A random-field ferromagnet on the square-octagon lattice, repeating every 36 sites

The infinite square-octagon lattice consists of the integer points (x, y) with exactly one coordinate divisible by 3, with metric R² = x² + y². Spins σ = ±1 have H = −Σ J σσ′ − Σ η σ, with bonds on the pairs at R² = 1 and those at 2. The couplings have periods (9,0) and (0,9). A cell's sites are a (1,0), b (2,0), c (4,0), d (5,0), e (7,0), f (8,0), g (0,1), h (3,1), i (6,1), j (0,2), k (3,2), l (6,2), m (1,3), n (2,3), o (4,3), p (5,3), q (7,3), r (8,3), s (0,4), t (3,4), u (6,4), v (0,5), w (3,5), x (6,5), y (1,6), z (2,6), A (4,6), B (5,6), C (7,6), D (8,6), F (0,7), G (3,7), K (6,7), L (0,8), M (3,8), N (6,8). Two letters name a bond, which may cross into the next cell. Unless listed, J = 1 and η = 0.

Sample 1: η = −1 on h, m, F, M, N; η = 1 on C; η = −2 on k, w; η = 2 on j, o, t; η = −3 on n, v, D, K; η = 3 on e, x, z, L.
Sample 2: η = −1 on s, u, v, C, F, K, M; η = 1 on g, j, A, B; η = −2 on e, o, r; η = 2 on b, c, l, p, w, z, G; η = −3 on D; η = 3 on a, i, m, x, y.
Sample 3: η = −1 on v, D, N; η = 1 on u, M; η = −2 on b, e, i, n, o, q; η = 2 on A; η = −3 on t; η = 3 on z, C.
Sample 4: η = −1 on d, l, z, K, L, N; η = 1 on j, m, D, M; η = −2 on e, h, s, w, A; η = 2 on b, f, F; η = −3 on g, v; η = 3 on c, i, r, t, u, B, C.

Bound each sample's ground-state energy per cell, E₀, over all configurations of the infinite lattice.

Per cell, E = −S + 2W, where S is the sum of the strengths |J| and |η|, and W is that sum over the broken (positive) terms. A path of bonds between opposite fields, written [a…b], must break a bond or an end's field. If such paths are weighted so that those through each term add to at most its strength, their total weight is at most W. Those tried here repeat no letter and have at most 6 terms.

Sample 1 has S = 94. Its shortest candidates have 3 terms ([CD], [CK], [FL], [eN], [jm], [ko], [nt], [tw], [wz]), and the best weights give W ≥ 8. Breaking eN, jm, ko, nt, tw, wz, FL, C in every cell (a single letter is a field) would pay for these, but gives [vyz] no break. Allowing up to 4, 5 terms (28, 55 candidates) gives 12, 15.
The certificate puts weight 1 on [jm], [ko], [nt], [tw], [wz], [CK], [FL], [eNK], [vyz], [xCD], [xBK], [zGM], [eidN], [hbaL], [jrsv]. So E₀ ≥ −94 + 2·15 = −64.
Setting σ = +1 only on a, e, f, g, i, j, l, o, p, q, r, t, u, x, L breaks ab, di, eN, jm, ko, nt, rs, tw, xB, xC, FL, z, C, so W = 15 and E₀ = −64. The shortest paths proved 53% of W.

Sample 2 has S = 103. Its shortest candidates have 3 terms ([BK], [GM], [bM], [cM], [ei], [jr], [ms], [op], [pu], [ux], [vy], [xC], [yF]), and the best weights give W ≥ 10. Breaking ei, jr, ms, op, vy, xC, yF, BK, u, M in every cell would pay for these, but gives [aLF] no break. Allowing up to 4, 5 terms (42, 114 candidates) gives 14, 15.
The certificate puts weight 1 on [bM], [ei], [jr], [ms], [op], [pu], [vy], [xC], [yF], [efg], [lqr], [otw], [aLFD], [cdNK], [BKCD]. So E₀ ≥ −103 + 2·15 = −73.
Setting σ = −1 only on e, f, r, s, v, C, D, F, K, L, N breaks aL, dN, ei, fg, jr, ms, qr, vy, xC, yF, BK, o, u, M, so W = 15 and E₀ = −73. The shortest paths proved 67% of W.

Sample 3 has S = 82. Its shortest candidates have 3 terms ([CD], [bM], [qu]), and the best weights give W ≥ 3. Breaking bM, qu, CD in every cell would pay for these, but gives [opu] no break. Allowing up to 4, 5 terms (9, 28 candidates) gives 6, 8.
The certificate puts weight 1 on [CD], [opu], [twA], [vyz], [CKN], [bMGA], [idcM], [quxC]. So E₀ ≥ −82 + 2·8 = −66.
Setting σ = +1 only on u, w, x, z, A, B, C, G, K, M breaks bM, cM, pu, qu, tw, yz, CD, KN, so W = 8 and E₀ = −66. The shortest paths proved 38% of W.

Sample 4 has S = 107. Its shortest candidates have 3 terms ([AB], [BK], [CK], [FL], [bh], [cd], [ch], [di], [ef], [ei], [fL], [fg], [gj], [il], [ms], [rs], [tw], [vD]), and the best weights give W ≥ 15. Breaking bh, ch, ef, ei, fg, gj, il, ms, rs, tw, vD, AB, d, K, L in every cell would pay for these, but gives [bag] no break. Allowing up to 4 terms (50 candidates) gives 19.
The certificate puts weight 1 on [bh], [cd], [ch], [ef], [ei], [fg], [gj], [il], [ms], [rs], [tw], [vD], [AB], [CK], [FL], [bag], [idN], [vyF], [zGM]. So E₀ ≥ −107 + 2·19 = −69.
Setting σ = −1 only on g, s, v, w, y, z, A, G breaks ag, fg, gj, ms, rs, tw, vD, yF, AB, GM, d, e, h, l, K, L, N, so W = 19 and E₀ = −69. The shortest paths proved 79% of W.

All this took 0.2 s, with the cell's paths already listed.